Temple's inequality for the spin-1 XXZ model on a square pyramid

The bonds ⟨ij⟩ are 1–2, 1–4, 1–5, 2–3, 2–5, 3–4, 3–5, 4–5. H = Σ J [Δ SᵢᶻSⱼᶻ − SᵢˣSⱼˣ − SᵢʸSⱼʸ], in the sector whose total Sᶻ is N below its maximum. Enclose the lowest eigenvalue E₀ for
  (a) N = 5; J = 2; Δ = 1
  (b) N = 5; J = 2; Δ = 2

Bounds on energies and overlaps are rounded outwards (lower ones down, upper ones up). Percentages come from the rounded numbers as printed.

(a) Label each site by its number m of steps down from Sᶻ = 1, and write each coefficient as ψ times the root of the product of the binomial coefficients C(2, m). No off-diagonal element is positive, so by Perron–Frobenius some ground state is nonnegative and has every symmetry. Up to the site permutations (1 2 3 4) and (1 3), and flipping all spins, the amplitudes (with their weights) are ψ₁ on 22100 (32), ψ₂ on 22001 (8), ψ₃ on 21200 (16), ψ₄ on 21110 (64), ψ₅ on 21101 (64), ψ₆ on 21011 (32), ψ₇ on 20201 (4), ψ₈ on 11111 (32). The weight w counts the configurations that share an amplitude, times that product. H is symmetric for the squared norm Σ wψ², and ⟨H⟩ = Σ wψ(Hψ)/Σ wψ². On the amplitudes, H acts as
  (Hψ)₁ = −4ψ₁ − 2ψ₂ − 2ψ₃ − 4ψ₄ − 4ψ₅ − 4ψ₆
  (Hψ)₂ = −8ψ₁ − 8ψ₅
  (Hψ)₃ = −4ψ₁ − 6ψ₃ − 8ψ₄ − 8ψ₅ − 2ψ₇
  (Hψ)₄ = −2ψ₁ − 2ψ₃ − 6ψ₄ − 4ψ₅ − 2ψ₆ − 4ψ₈
  (Hψ)₅ = −2ψ₁ − ψ₂ − 2ψ₃ − 4ψ₄ − 2ψ₅ − 4ψ₆ − ψ₇ − 4ψ₈
  (Hψ)₆ = −4ψ₁ − 4ψ₄ − 8ψ₅
  (Hψ)₇ = −8ψ₃ − 16ψ₅ − 8ψ₇
  (Hψ)₈ = −8ψ₄ − 8ψ₅

Delete row and column 5. What is left maps (2, 1, 3, 2, 1, 3, 1) to (−28, −16, −48, −28, −16, −48, −16), so none of its levels is below the smallest entry-by-entry ratio of the second vector to the first (Barta). By interlacing, the second level of these equations is at least β = −16. Then ⟨(H − E₀)(H − β)⟩ ≥ 0 gives E₀ ≥ ⟨H⟩ − σ²/(β − ⟨H⟩), for a state of variance σ² with ⟨H⟩ < β (Temple), while E₀ ≤ ⟨H⟩.

ψ = (1, 1, 2, 1, 1, 1, 3, 1) has Hψ = (−22, −16, −38, −22, −24, −16, −56, −16), and
  ⟨ψ|ψ⟩ = 32 + 8 + 64 + 64 + 64 + 32 + 36 + 32 = 332
  ⟨ψ|Hψ⟩ = −704 − 128 − 1216 − 1408 − 1536 − 512 − 672 − 512 = −6688
  ⟨Hψ|Hψ⟩ = 15488 + 2048 + 23104 + 30976 + 36864 + 8192 + 12544 + 8192 = 137408
So ⟨H⟩ = −6688/332 = −1672/83 ≤ −20.1445 and σ² = 137408/332 − (6688/332)² ≈ 8.0755. In terms of the three sums, Temple's bound is (β⟨ψ|Hψ⟩ − ⟨Hψ|Hψ⟩)/(β⟨ψ|ψ⟩ − ⟨ψ|Hψ⟩), so E₀ ≥ [−16·(−6688) − 137408]/[−16·332 + 6688] = −950/43 ≥ −22.0931.

ψ = (5, 4, 9, 5, 5, 4, 12, 4) has Hψ = (−102, −80, −178, −102, −106, −80, −248, −80), and
  ⟨ψ|ψ⟩ = 800 + 128 + 1296 + 1600 + 1600 + 512 + 576 + 512 = 7024
  ⟨ψ|Hψ⟩ = −16320 − 2560 − 25632 − 32640 − 33920 − 10240 − 11904 − 10240 = −143456
  ⟨Hψ|Hψ⟩ = 332928 + 51200 + 506944 + 665856 + 719104 + 204800 + 246016 + 204800 = 2931648
So ⟨H⟩ = −143456/7024 = −8966/439 ≤ −20.4236 and σ² = 2931648/7024 − (143456/7024)² ≈ 0.2487. Then E₀ ≥ [−16·(−143456) − 2931648]/[−16·7024 + 143456] ≥ −20.4800. This state's squared overlap with the ground state is at least (β − ⟨H⟩)/(β − E₀) (Eckart), and so by the lower bound at least 0.987.

Hence −20.4800 ≤ E₀ ≤ −20.4236, a gap of 0.45% of the trial energy's depth below the best unsymmetrized configuration (at −8). Numerically (uncertified) E₀ ≈ −20.4345, so the lower bound has 81% of the slack.

(b) Now
  (Hψ)₁ = −6ψ₁ − 2ψ₂ − 2ψ₃ − 4ψ₄ − 4ψ₅ − 4ψ₆
  (Hψ)₂ = −8ψ₁ − 8ψ₅
  (Hψ)₃ = −4ψ₁ − 12ψ₃ − 8ψ₄ − 8ψ₅ − 2ψ₇
  (Hψ)₄ = −2ψ₁ − 2ψ₃ − 8ψ₄ − 4ψ₅ − 2ψ₆ − 4ψ₈
  (Hψ)₅ = −2ψ₁ − ψ₂ − 2ψ₃ − 4ψ₄ − 4ψ₅ − 4ψ₆ − ψ₇ − 4ψ₈
  (Hψ)₆ = −4ψ₁ − 4ψ₄ − 8ψ₅
  (Hψ)₇ = −8ψ₃ − 16ψ₅ − 16ψ₇
  (Hψ)₈ = −8ψ₄ − 8ψ₅

Delete row and column 5. What is left maps (1, 1, 2, 1, 1, 3, 1) to (−20, −8, −42, −20, −8, −64, −8), so β = −64/3.

ψ = (1, 1, 2, 1, 1, 1, 4, 1) has Hψ = (−24, −16, −52, −24, −27, −16, −96, −16), and
  ⟨ψ|ψ⟩ = 32 + 8 + 64 + 64 + 64 + 32 + 64 + 32 = 360
  ⟨ψ|Hψ⟩ = −768 − 128 − 1664 − 1536 − 1728 − 512 − 1536 − 512 = −8384
  ⟨Hψ|Hψ⟩ = 18432 + 2048 + 43264 + 36864 + 46656 + 8192 + 36864 + 8192 = 200512
So ⟨H⟩ = −8384/360 = −1048/45 ≤ −23.2888 and σ² = 200512/360 − (8384/360)² ≈ 14.6054. Then E₀ ≥ [−(64/3)·(−8384) − 200512]/[−(64/3)·360 + 8384] = −1015/33 ≥ −30.7576.

ψ = (3, 2, 7, 3, 3, 2, 13, 2) has Hψ = (−68, −48, −170, −68, −75, −48, −312, −48), and
  ⟨ψ|ψ⟩ = 288 + 32 + 784 + 576 + 576 + 128 + 676 + 128 = 3188
  ⟨ψ|Hψ⟩ = −6528 − 768 − 19040 − 13056 − 14400 − 3072 − 16224 − 3072 = −76160
  ⟨Hψ|Hψ⟩ = 147968 + 18432 + 462400 + 295936 + 360000 + 73728 + 389376 + 73728 = 1821568
So ⟨H⟩ = −76160/3188 ≤ −23.8895 and σ² = 1821568/3188 − (76160/3188)² ≈ 0.6704. Then E₀ ≥ [−(64/3)·(−76160) − 1821568]/[−(64/3)·3188 + 76160] = −4613/191 ≥ −24.1519. This state's squared overlap with the ground state is at least 0.906.

Hence −24.1519 ≤ E₀ ≤ −23.8895, a gap of 3.3% of the trial energy's depth below the best unsymmetrized configuration (at −16). Numerically E₀ ≈ −23.9257, so the lower bound has 86% of the slack.